Weighted clusters for the transverse-field Ising ferromagnet on the bond-decorated CdSO₄ net, J = (−1, −1), h = 2

Spins 1/2 with Pauli matrices X, Y, Z sit on the infinite CdSO₄ net with an extra site on every bond. Its 3D cell has six sites (A1, A2, B1, B2, C1, C2), and B1(−1,0,0) is B1 shifted by (−1,0,0) cells. Each cell's eight bonds form two symmetry classes:
class 1, J₁ = −1: A1–B1, A1–B1(−1,0,0), A2–B2, A2–B2(0,1,0) (making chains)
class 2, J₂ = −1: A1–C1, A1–C2, A2–C1, A2–C2(0,0,−1) (making chains)
H = Σ J ZᵢZⱼ − h Σ Xᵢ counts each bond once, with h = 2. Bound the ground-state energy per site, e.

Bounds are rounded outwards (lower ones down, upper ones up). Gaps and percentages come from the printed numbers.

Let z₁, z₂ be the means of ⟨ZZ⟩ over each class and x(A), x(B), x(C) those of ⟨X⟩ over each letter's sites. Then e = −(2/3)z₁ − (2/3)z₂ − (2/3)x(A) − (2/3)x(B) − (2/3)x(C). A site's X term anticommutes with its half of its bonds, of norm 2 at an A site, 1 at a B site and 1 at a C site. Their squares add, so e ≥ −(1/3)√(2² + 2²) − (1/3)√(2² + 1²) − (1/3)√(2² + 1²) ≥ −2.4336.

Any state bounds e from above. These repeat a unit along the given cell vectors, perhaps with commuting or disjoint gates on top, so that interval arithmetic can evaluate them on the infinite lattice.
optimized unit | repeated by | e ≤
six unentangled spins | (1,0,0) (0,1,0) (0,0,1) | −2.1081
six spins with 8 commuting gates exp(−iθSᶻSᶻ), one a bond, in local axes | (1,0,0) (0,1,0) (0,0,1) | −2.1602
one 12-site cluster | (1,0,0) (0,2,0) (0,0,1) | −2.1419
one 12-site cluster joined by three 4-site gates | (1,0,0) (0,2,0) (0,1,−1) | −2.1699

For Anderson's cluster bound, spread one cell's total couplings, −4 for z₁, −4 for z₂, −4 for x(A), −4 for x(B) and −4 for x(C), over the matching terms in a cluster, to make an operator W. Averaged over its symmetry copies, ⟨W⟩ = 6e in the ground state, so e ≥ λ/6 for its lowest eigenvalue λ. The weights can be tuned, and other terms added with weights that cancel over equivalent places, since neither changes that average. These are six of 45 clusters tried with tuned weights, each the best trade-off of bound and simplicity in its size range, except V, picked as a weaker contrast:
I, C1 with its two neighbours and two further sites: C1, A1, A2, B1, B1(−1,0,0)
II, a class-2 bond with its four neighbours and one further site: A1, C1, B1(−1,0,0), B1, A2, C2, A1(−1,0,0)
III, A1 with its four neighbours and four further sites: A1, B1, B1(−1,0,0), C1, C2, A1(1,0,0), A1(−1,0,0), A2, A2(0,0,1)
IV, A1 with its four neighbours and six further sites: A1, B1, B1(−1,0,0), C1, C2, A1(1,0,0), A1(−1,0,0), A2, A2(0,0,1), B1(1,0,0), B1(−2,0,0)
V, C1 with its two neighbours and eight further sites: C1, A1, A2, C2, C2(0,0,−1), A1(0,0,−1), A2(0,0,1), B1, B2, B1(−1,0,0), B2(0,1,0)
VI, C1 with its two neighbours and ten further sites: C1, A1, A2, C2, C2(0,0,−1), B1, B2, B1(−1,0,0), B2(0,1,0), A1(1,0,0), A1(−1,0,0), A2(0,1,0), A2(0,−1,0)

The table has certified lower bounds on e, with the number of free weights in brackets. The gap is from a row's best bound to the best trial state's energy, relative to that energy's magnitude, 2.1699.
cluster | sites | bonds by class | equal weights | tuned weights | added pair terms | added three-site terms | gap | seconds
I | 5 | 2+2 | −2.2869 | −2.2425 (2) | −2.2418 (4) | −2.2418 (6) | 3.3% | <0.1
II | 7 | 3+3 | −2.2812 | −2.2083 (8) | −2.2052 (31) | −2.2052 (124) | 1.6% | 0.6
III | 9 | 4+4 | −2.2561 | −2.1965 (4) | −2.1963 (8) | −2.1963 (12) | 1.2% | 0.4
IV | 11 | 6+4 | −2.2579 | −2.1951 (6) | −2.1933 (18) | −2.1933 (52) | 1.1% | 3
V | 11 | 4+6 | −2.2749 | −2.2140 (4) | −2.2128 (20) | −2.2128 (94) | 2.0% | 5
VI | 13 | 8+4 | −2.2846 | −2.1935 (4) | −2.1887 (14) | not run | 0.87% | 10
On VI, tuned weights close 79% of the gap from −2.2846 and added pair terms 4.2%. The 9 sites of III beat the 11 of V by 0.0165.

Number the sites of III from 1 to 9. Each row's terms share its weight evenly.
for | terms | equal weight | mean in a ground state of that W | tuned weight
z₁ | 1–2, 1–3 | −2 | 0.428 | −2.9
z₁ | 2–6, 3–7 | −2 | 0.398 | −1.1
z₂ | 1–4, 1–5 | −2 | 0.428 | −2.9
z₂ | 4–8, 5–9 | −2 | 0.398 | −1.1
x(A) | 1 | −0.8 | 0.664 | −3.6
x(A) | 6, 7 | −1.6 | 0.899 | −0.2
x(A) | 8, 9 | −1.6 | 0.899 | −0.2
x(B) | 2, 3 | −4 | 0.853 | −4
x(C) | 4, 5 | −4 | 0.853 | −4
Equal weights let x(A) be 0.664 on site 1 but 0.899 on the equivalent site 8. Tuning gives these two terms the weights −3.6 and −0.10, and both means become 0.808 in a mixture of the tuned W's lowest states. With these rounded weights, interval Cholesky factorization proves W ≥ −13.1803, so e ≥ −2.1968. The table's −2.1965 comes from a separate certificate, with the weights tuned to seven decimals.

The best lower bound is the table's entry for VI with added pair terms, whose certificate isn't printed. So −2.1887 ≤ e ≤ −2.1699, which is 0.0618 to 0.0806 below the unentangled state's −2.1081. Quantum Monte Carlo on 1536 sites at temperature 1/10 gives an uncertified −2.1765 ± 0.0005, 65% of the way from the lower bound to the upper.
uncertified mean | optimum of cluster VI | best trial state | difference × coefficient in e
z₁ | 0.3440 | 0.3078 | 0.0241
z₂ | 0.3420 | 0.3129 | 0.0194
x(A) | 0.8143 | 0.8290 | −0.0098
x(B) | 0.8911 | 0.9038 | −0.0085
x(C) | 0.8916 | 0.9015 | −0.0066
The last column adds up to 0.0186, which differs from cluster VI's gap of 0.0188 owing to rounding.

Retuning cluster IV, without added terms, at other values of h gives these bounds, beside some of its uncertified means:
h | e ≥ | x(A) | x(B) | x(C)
0.5 | −1.3853 | 0.13 | 0.25 | 0.25
1 | −1.5405 | 0.30 | 0.48 | 0.48
1.5 | −1.8073 | 0.56 | 0.71 | 0.71
2.5 | −2.6452 | 0.90 | 0.94 | 0.94
3 | −3.1171 | 0.94 | 0.97 | 0.96
4 | −4.0855 | 0.97 | 0.98 | 0.98
Used as a trial state at another h, the original ground state has energy e + (−(1/3)x(A) − (1/3)x(B) − (1/3)x(C))(h − 2), which can't be below that row's bound. Since e ≤ −2.1699, h = 3 gives (1/3)x(A) + (1/3)x(B) + (1/3)x(C) ≤ (−3.1171 + 2.1699)/(−1) ≤ 0.948 and h = 1.5 gives (1/3)x(A) + (1/3)x(B) + (1/3)x(C) ≥ (−1.8073 + 2.1699)/0.5 ≥ 0.725.